Raising a 2-RDM bound without knowing the answer: 8 electrons in 8 orbitals of methyl vinyl ether with its C3–C4 bond stretched to 2.35 Å

Methyl vinyl ether (C₃H₆O, SMILES COC=C, with its heavy atoms numbered from the left), with its C3–C4 bond stretched from 1.32 to 2.35 Å. Bond lengths in Å: C4–H9, C4–H10 1.07. We keep 8 electrons in 8 delocalized RHF/cc-pVDZ orbitals, named by their main parts, and freeze the other 24. Filled in the mean field: 1 = σ(C4–H9) + σ(C4–H10), 2 = p(O), 3 = σ(C4–H9) − σ(C4–H10), 4 = p(C4). Empty: 5 = p(C3), 6 = σ*(C3–C4), 7 = σ*(C3–C4) + σ*(C4–H9) + σ*(C4–H10), 8 = σ*(C4–H9) − σ*(C4–H10).

H = Σ h_pq E_pq + ½ Σ (pq|rs)(E_pq E_rs − δ_qr E_ps), where E_pq = a_p†a_q + b_p†b_q, and a and b annihilate up and down electrons. Our bounds are for this finite model, defined by these rounded integrals, with h_pq = h_qp, (pq|rs) = (qp|rs) = (rs|pq) and all others zero. Repulsion integrals under 10 were replaced by their mean field. All energies are in millihartree.
h11 = −3455, h22 = −2233, h33 = −3115, h44 = −2788, h55 = −1891, h66 = −2804, h77 = −2394, h88 = −2380, h16 = 81, h17 = −360, h24 = −17, h25 = 45, h38 = −342, h45 = 252, h67 = −153
(11|11) = 565, (11|22) = 150, (11|33) = 532, (11|44) = 471, (11|55) = 209, (11|66) = 455, (11|77) = 537, (11|88) = 525, (22|22) = 679, (22|33) = 150, (22|44) = 176, (22|55) = 410, (22|66) = 209, (22|77) = 144, (22|88) = 153, (33|33) = 533, (33|44) = 432, (33|55) = 204, (33|66) = 433, (33|77) = 506, (33|88) = 525, (44|44) = 479, (44|55) = 241, (44|66) = 449, (44|77) = 432, (44|88) = 447, (55|55) = 540, (55|66) = 306, (55|77) = 197, (55|88) = 211, (66|66) = 545, (66|77) = 415, (66|88) = 473, (77|77) = 551, (77|88) = 508, (88|88) = 557
(13|13) = 153, (14|14) = 72, (16|16) = 62, (17|17) = 94, (18|18) = 52, (25|25) = 81, (34|34) = 19, (36|36) = 28, (37|37) = 68, (38|38) = 113, (45|45) = 36, (46|46) = 33, (47|47) = 28, (48|48) = 14, (56|56) = 13, (67|67) = 27, (68|68) = 58, (78|78) = 97
(11|16) = 16, (11|17) = 86, (11|24) = 12, (11|25) = 11, (11|38) = 55, (11|45) = −79, (11|67) = 23, (22|16) = −18, (22|24) = −43, (22|25) = −118, (22|38) = 17, (22|45) = 57, (22|67) = 14, (33|17) = 39, (33|24) = 11, (33|25) = 11, (33|38) = 38, (33|45) = −68, (44|16) = −36, (44|17) = 86, (44|24) = 13, (44|25) = 14, (44|38) = 87, (44|45) = −71, (44|67) = 28, (55|16) = −30, (55|17) = 12, (55|25) = 53, (55|38) = 32, (55|45) = 63, (55|67) = 27, (66|16) = −70, (66|17) = 60, (66|24) = 14, (66|25) = 29, (66|38) = 103, (66|45) = −48, (66|67) = 46, (77|16) = 38, (77|17) = 75, (77|24) = 11, (77|25) = 10, (77|38) = 19, (77|45) = −72, (77|67) = 16, (88|16) = −15, (88|17) = 46, (88|24) = 12, (88|25) = 12, (88|38) = 64, (88|45) = −71
(13|36) = 17, (13|37) = −58, (13|68) = −74, (13|78) = 104, (14|15) = −20, (14|46) = −28, (14|47) = 35, (14|57) = −12, (15|47) = −11, (16|38) = −56, (16|67) = −11, (17|38) = 67, (17|45) = −25, (17|67) = 39, (18|36) = −31, (18|37) = 42, (18|78) = −27, (24|25) = 22, (34|48) = 12, (36|37) = −21, (36|78) = 28, (37|68) = 35, (37|78) = −60, (38|45) = −18, (38|67) = 37, (68|78) = −49

We want a good lower bound on the energy E of the lowest singlet, and will compare with a trial state only at the end. The variational 2-RDM (two-electron reduced density matrix) lower bound, or bootstrap, is a semidefinite program. Its unknowns are the one- and two-body moments (expectation values), and it minimizes ⟨H⟩ under conditions that the true state meets. The moments that it finds, the minimizer, need not be those of any state. They can be taken real, and averaged over spin rotations and the changes of orbitals' signs that leave H unchanged. We start with the sum rules ⟨N⟩ = 8, ⟨E_pq N⟩ = 8⟨E_pq⟩ and ⟨S²⟩ = 0, and with ⟨O†O⟩ ≥ 0 for every O that removes two electrons (the P condition), adds two (Q) or moves one (G). At each step we try further conditions, going on to larger ones, up to a limit, if none gains much. We shortlist them by their results, and from that list keep the cheapest that gains at least nine tenths as much as the best.

For orbital 1, say, α1 = a1†a1, β1 = b1†b1, α1′ = 1 − α1, n1 = E11, m1 = 2 − n1, S1 is its spin, and s1 projects on single occupation. Numbers are computed in floating point unless they are called proved. Proved bounds are rounded outwards. Unproved energies and gains can be off by 1 in their last digit, as we round them so that they add up. Working uses the printed numbers, an expectation value given without working uses the unrounded moments, and a 0 may be a small number rounded.

Step 1. P, Q and G give −13837.615. We show a few of the moments, rounded, in units of 10⁻⁴.
moment | meaning | minimizer
m4 | holes in p(C4) | 2231
n6 | electrons in σ*(C3–C4) | 2016
n5 | electrons in p(C3) | 562
m4n6 | holes in p(C4) times electrons in σ*(C3–C4) | 3552
m4n5 | holes in p(C4) times electrons in p(C3) | 661
m2n5 | holes in p(O) times electrons in p(C3) | 500
S4·S5 | spin correlation of p(C4) and p(C3) | −178
S4·S6 | spin correlation of p(C4) and σ*(C3–C4) | −112
S6·S8 | spin correlation of σ*(C3–C4) and orbital 8 | −75
E64² | a pair from p(C4) to σ*(C3–C4) | −5188
E52² | a pair from p(O) to p(C3) | −1651
E61E83 | electrons from orbital 1 to σ*(C3–C4) and from orbital 3 to orbital 8 | 1550

Erdahl's T1 condition is ⟨O†O + OO†⟩ ≥ 0 for any sum O of products of three annihilators. The three-body terms cancel. T2 is like T1, but for products of a creator followed by two annihilators. The negative eigenvalues of the whole T1 matrix, over spin orbitals, add up to −6036 in those units, with most weight on products of the orbitals 168 (5%), 347 (5%), 257 (4%) and 137 (4%). Those of T2 add up to −26294, led by 6†17 (2%), 7†68 (2%), 4†25 (2%) and 6†37 (2%).

To find the numbered tests, we scan thousands of simple inequalities at the minimizer, and pick a few that it breaks, favouring short ones with a large estimated gain.

(1) The spin of orbital 8 can couple to orbital 1 only while that holds one electron, and S1·S8 is −¾ in a singlet and ¼ in a triplet. So S1·S8 ≤ ¼ s1.
⟨¼ s1 − S1·S8⟩ = ¼(45) − 39 = −27.75, which is impossible.

(2) X = β6 + β8 − α1′ takes integer values, so X(X − 1) ≥ 0.
⟨½X(X − 1)⟩ = ⟨α1′ − α1′β6 − α1′β8 + β6β8⟩ = 128 − 75 − 95 + 10 = −32, which is impossible.

T2′ extends T2 by letting each of its two squares add its own single annihilators, on any of the same orbitals, to O. Braces limit O to some orbitals. Three sets in braces give the orbitals for each of O's three factors. Doublet or quartet limits O to that spin. Occupation probabilities are only the diagonal of a density matrix: each pattern of up and down electrons on the orbitals gets a nonnegative probability.
A condition's cost is its number of Lagrange multipliers: one for an equation or inequality, and r(r + 1)/2 for each spin block with r rows, which makes 6304 for P, Q and G. Its least eigenvalue is that of its matrix at the current minimizer, in the moments' units, with a row for each distinct product of operators. Its gain is the rise in the bound when we add it and solve again. Higher moments are chosen to make the least eigenvalue as large as possible, even where kept conditions share them.
To search for good orbitals for a type of condition, we estimate the gains of many choices, solve with up to three of the most promising, and list the best. Other candidates may just take the orbitals of a numbered test. In all we solve with 15 conditions, and list 9.
condition | cost | least eigenvalue | gain
(2) alone | 1 | – | 0.175
(1) alone | 1 | – | 0.410
occupation probabilities of {1,6,7,8} | 136 | −0.53 | 0.221
(2) for every choice of orbitals | 168 | – | 0.403
T1 on {1,6,7,8} | 220 | −56 | 1.058
quartet T1 on {1,3,4,5,6,7,8} | 630 | −50 | 3.129
T2 on {1,3,6,7}†{1,3}{3,7,8} | 1200 | −71 | 3.048
T2′ on {1,3,8}†{1,3}{6,7,8} | 1252 | −67 | 2.603
T1 on {1,3,7}{6,7,8}{1,4,7,8} | 1299 | −75 | 6.063
We keep T1 on {1,3,7}{6,7,8}{1,4,7,8}, and the bound rises to −13831.552.

Step 2. From here on we mostly pick moments that have changed a lot, or that a test below depends on.
moment | meaning | last minimizer | minimizer
m1 | holes in orbital 1 | 257 | 192
m4 | holes in p(C4) | 2231 | 1948
n6 | electrons in σ*(C3–C4) | 2016 | 1773
m4n5 | holes in p(C4) times electrons in p(C3) | 661 | 577
E31E87 | electrons from orbital 1 to orbital 3 and from orbital 7 to orbital 8 | −44 | −93

The negative eigenvalues of T1 add up to −3095, led by 257 (5%), 238 (4%), 446 (4%) and 148 (4%). Those of T2 add up to −16030, led by 4†25 (3%), 6†17 (2%), 5†45 (2%) and 4†15 (1%).

(3) W = S1·S3 − S1·S8 vanishes unless orbital 1 has an unpaired electron. If only orbital 3 has one too, W ≥ −¾, and if only 8 has, W ≥ −¼. If both have, W is 0 in the quartet and ±½√3 in the doublets. So, rounding down, W ≥ −⅞ s1.
⟨⅞ s1 + S1·S3 − S1·S8⟩ = ⅞(62) + (−53) − 21 = −19.75, which is impossible.

(4) X = β2′ + α5 + α6 − α2′ − α4′ takes integer values, so X(X − 1) ≥ 0.
⟨½X(X − 1)⟩ = ⟨α2′ + α4′ − α2′β2′ + α2′α4′ − β2′α4′ − α2′α5 + β2′α5 − α2′α6 + β2′α6 − α4′α5 − α4′α6 + α5α6⟩ = 122 + 974 − 68 + 69 − 89 − 119 + 109 − 57 + 15 − 190 − 844 + 57 = −21, which is impossible.

(5) This tests the amplitude for moving an electron from p(C4) to p(C3) with the T2 operators u = b4†a2a5, v = b4†a2a4 and w = b5†a2a5, writing (u,v) for ⟨u†v + vu†⟩.
(u,u) = ⟨α2β4′α5 + α2′β4α5′⟩ = ⟨α2′ − α2′β4′ − α2′α5 + β4′α5⟩ = 122 − 89 − 119 + 98 = 12
(v,v) = ⟨α2α4β4′ + α2′α4′β4⟩ = ⟨β4′ + α2′α4′ − α2′β4′ − α4′β4′⟩ = 974 + 69 − 89 − 820 = 134
(w,w) = ⟨α2α5β5′ + α2′α5′β5⟩ = ⟨α5 − α2′α5 + α2′β5 − α5β5⟩ = 238 − 119 + 109 − 124 = 104
(u,v) = ⟨−a5†a4α2′ + a5†a4β4′⟩ = −14 + (−91) = −105
(u,w) = ⟨b5†b4α2′ − b5†b4α5⟩ = 14 − (−74) = 88
(v,w) = ⟨−a4†b5†b4a5⟩ = −92
For O = 3u + v − w, (O,O) = 9(12) + 134 + 104 + 6(−105) − 6(88) − 2(−92) = −628, which is impossible.

We can ask that a few orbitals have a positive reduced density matrix, with only the electron numbers and spins that the other orbitals can complete. Its higher moments are new unknowns, shared with any other condition on those orbitals. A density matrix has a row for each allowed state.
We solve with 20 conditions, and list 12. From a long list like this one we also drop some at random, but never the best of all.
condition | cost | least eigenvalue | gain
(3) alone | 1 | – | 0.135
(4) alone | 1 | – | 0.079
(5) with any coefficients | 6 | −57 | 0.535
(5) for every choice of orbitals | 336 | – | 0.489
T1 on {1,2,4,5,6} | 875 | −64 | 1.945
density matrix of {2,4,5,6} | 945 | −1.8 | 2.076
density matrix of {2,4,5,7} | 945 | −1.4 | 2.239
T2 on {1,4,5,7}†{2,5}{4,5,6} | 1200 | −66 | 0.921
T2′ on {4,5,7}†{2,5}{1,2,4,5} | 1201 | −78 | 1.124
quartet T1 | 1596 | −27 | 0.507
T1 on {1,2,4,5,6,7} | 2695 | −82 | 3.354
T2′ on {1,4,5,6,7}†{2,4}{2,5,6,7} | 4458 | −67 | 1.255
We keep T1 on {1,2,4,5,6,7}, and the bound rises to −13828.198.

Step 3.
moment | meaning | last minimizer | minimizer
m1 | holes in orbital 1 | 192 | 176
n5 | electrons in p(C3) | 475 | 295
S1·S8 | spin correlation of orbital 1 and orbital 8 | 21 | 23
S2·S6 | spin correlation of p(O) and σ*(C3–C4) | −62 | −2
E41² | a pair from orbital 1 to p(C4) | 215 | 177

The negative eigenvalues of T1 add up to −997, led by 148 (9%), 468 (7%), 448 (7%) and 338 (5%). Those of T2 add up to −6690, led by 5†48 (2%), 8†38 (2%), 7†68 (2%) and 6†17 (2%).

(6) This tests the spins and occupations of orbitals 1, 3 and 8 with the T2 operators u = b1†a1a3, v = b8†a3a8 and w = b1†a1a8.
(u,u) = ⟨α1β1′α3 + α1′β1α3′⟩ = ⟨β1′ − α1′β1′ + α1′α3′ − β1′α3′⟩ = 88 − 57 + 29 − 64 = −4, which is already impossible
(v,v) = ⟨α3α8β8′ + α3′α8′β8⟩ = ⟨α8 − α3′α8 + α3′β8 − α8β8⟩ = 101 − 91 + 63 − 59 = 14
(w,w) = ⟨α1β1′α8 + α1′β1α8′⟩ = ⟨α1′ − α1′β1′ − α1′α8 + β1′α8⟩ = 88 − 57 − 37 + 52 = 46
(u,v) = ⟨a1†b8†b1a8⟩ = −15
(u,w) = ⟨−a8†a3α1′ + a8†a3β1′⟩ = −0 + 2 = 2
(v,w) = ⟨−a1†b8†b1a3⟩ = 3
For O = 9u + 5v − w, (O,O) = 81(−4) + 25(14) + 46 + 90(−15) − 18(2) − 10(3) = −1344, which is impossible.

We solve with 13 conditions, and list 9.
condition | cost | least eigenvalue | gain
(6) alone | 1 | – | 0.275
T2 on {1,8}†{1,8}{3,8} | 126 | −13 | 0.293
occupation probabilities of {1,3,6,8} | 136 | −0.06 | 0.018
density matrix of {2,4,5,7} | 945 | −0.38 | 0.317
T2′ on {1,6,7}†{3,8}{1,6,7} | 1252 | −23 | 0.765
T2 on {1,6,8}†{1,8}{1,3,6,7,8} | 1407 | −17 | 0.629
quartet T1 | 1596 | −16 | 0.179
quartet T2 on {1,5,6,7,8}†{1,4,5,6,7,8}{3,4,5,6,7,8} | 5565 | −34 | 1.992
T1 on {1,3,4,5,6,7,8} | 6958 | −49 | 2.366
The last addition has cut the gain of the density matrix of {2,4,5,7} from 2.239 to 0.317. We keep T1 on {1,3,4,5,6,7,8}, and the bound rises to −13825.832.

Step 4.
moment | meaning | last minimizer | minimizer
m1 | holes in orbital 1 | 176 | 172
n8 | electrons in orbital 8 | 202 | 191
m3m4 | holes in orbital 3 times holes in p(C4) | 349 | 138
m4n8 | holes in p(C4) times electrons in orbital 8 | 289 | 100
E84² | a pair from p(C4) to orbital 8 | 536 | 281

The negative eigenvalues of T1 add up to −116, led by 348 (12%), 347 (11%), 238 (9%) and 237 (8%). Those of T2 add up to −2005, led by 4†25 (4%), 5†45 (3%), 1†13 (3%) and 1†17 (3%).

(7) This tests the spins and occupations of orbitals 1, 3 and 8 with the T2 operators u = b1†a1a3, v = b8†a3a8 and w = b5†a3a5.
(u,u) = ⟨α1β1′α3 + α1′β1α3′⟩ = ⟨β1′ − α1′β1′ + α1′α3′ − β1′α3′⟩ = 86 − 54 + 20 − 51 = 1
(v,v) = ⟨α3α8β8′ + α3′α8′β8⟩ = ⟨α8 − α3′α8 + α3′β8 − α8β8⟩ = 95 − 84 + 56 − 52 = 15
(w,w) = ⟨α3α5β5′ + α3′α5′β5⟩ = ⟨α5 − α3′α5 + α3′β5 − α5β5⟩ = 140 − 26 + 24 − 92 = 46
(u,v) = ⟨a1†b8†b1a8⟩ = −13
(u,w) = ⟨a1†b5†b1a5⟩ = −9
(v,w) = ⟨−a5†b8†b5a8⟩ = 5
For O = 7u + 4v + w, (O,O) = 49(1) + 16(15) + 46 + 56(−13) + 14(−9) + 8(5) = −479, which is impossible.

We solve with 11 conditions, and list 9.
condition | cost | least eigenvalue | gain
(7) alone | 1 | – | 0.085
density matrix of {1,3,6,8} | 945 | −0.23 | 0.511
T2 on {1,3,5,8} | 2380 | −8.1 | 0.117
T1 on {1,2,3,4,7,8} | 2695 | −4.3 | 0.007
T1 on {1,2,4}{1,3,5,7}{2,5,6,7,8} | 5380 | −6.0 | 0.018
quartet T2 on {1,5,6,7,8}†{1,4,5,6,7,8}{3,4,5,6,7,8} | 5565 | −15 | 0.759
T2 on {1,3,6,7,8} | 9150 | −15 | 0.817
quartet T2 on {1,3,5,6,7,8}†{1,3,4,5,6,7,8}{2,3,4,5,6,7,8} | 14196 | −16 | 1.151
all of T1 | 15792 | −8.1 | 0.137
We keep quartet T2 on {1,3,5,6,7,8}†{1,3,4,5,6,7,8}{2,3,4,5,6,7,8}, and the bound rises to −13824.681.

We stop here, as the conditions' gains have become small next to their total so far.

How much is still missing? The bound has risen by 12.934, while the sum of T2's negative eigenvalues, in units of 10⁻⁴, has gone from −26294 to −757. But that sum can't see what T2 itself misses, so a small one doesn't mean a small gap. To know, we need an upper bound.
A configuration lists the number of electrons in each orbital. The upper bound comes from a trial state, here the lowest singlet eigenvector, at −13821.886. Its main configurations, with their weights rounded down, are 22220000 90.8%, 22200200 5.7%, 20222000 0.49%, 12120011 0.38%, 22211000 0.37%, 12120101 0.36%. So the gap was 15.729 and is now 2.795, with 82% of it closed.

These four additions cost 25148. Leaving out each addition in turn would lose 0.000, 1.263, 0.767 and 1.151. So T1 on {1,3,7}{6,7,8}{1,4,7,8} could now be dropped. For comparison, P, Q and G would leave 3.809 with all of T1 at a cost of 15792, or 0.378 with all of T2′ at a cost of 164856.

For the conditions that we kept, the Lagrange multipliers write H as a constant plus terms with nonnegative expectation values (a sum-of-squares certificate, too long to print). Rounding them and the trial state, checking in exact arithmetic and rounding the result outwards proves −13824.682 ≤ E ≤ −13821.885.
Evaluating the certificate in the trial state shows where the remaining gap is, rounded so as to add up: 0.149 in P, 0.145 in Q, 0.531 in G, 0.200 in T1 on {1,2,4,5,6,7}, 0.864 in T1 on {1,3,4,5,6,7,8} and 0.906 in quartet T2 on {1,3,5,6,7,8}†{1,3,4,5,6,7,8}{2,3,4,5,6,7,8}. The other condition has under 0.001.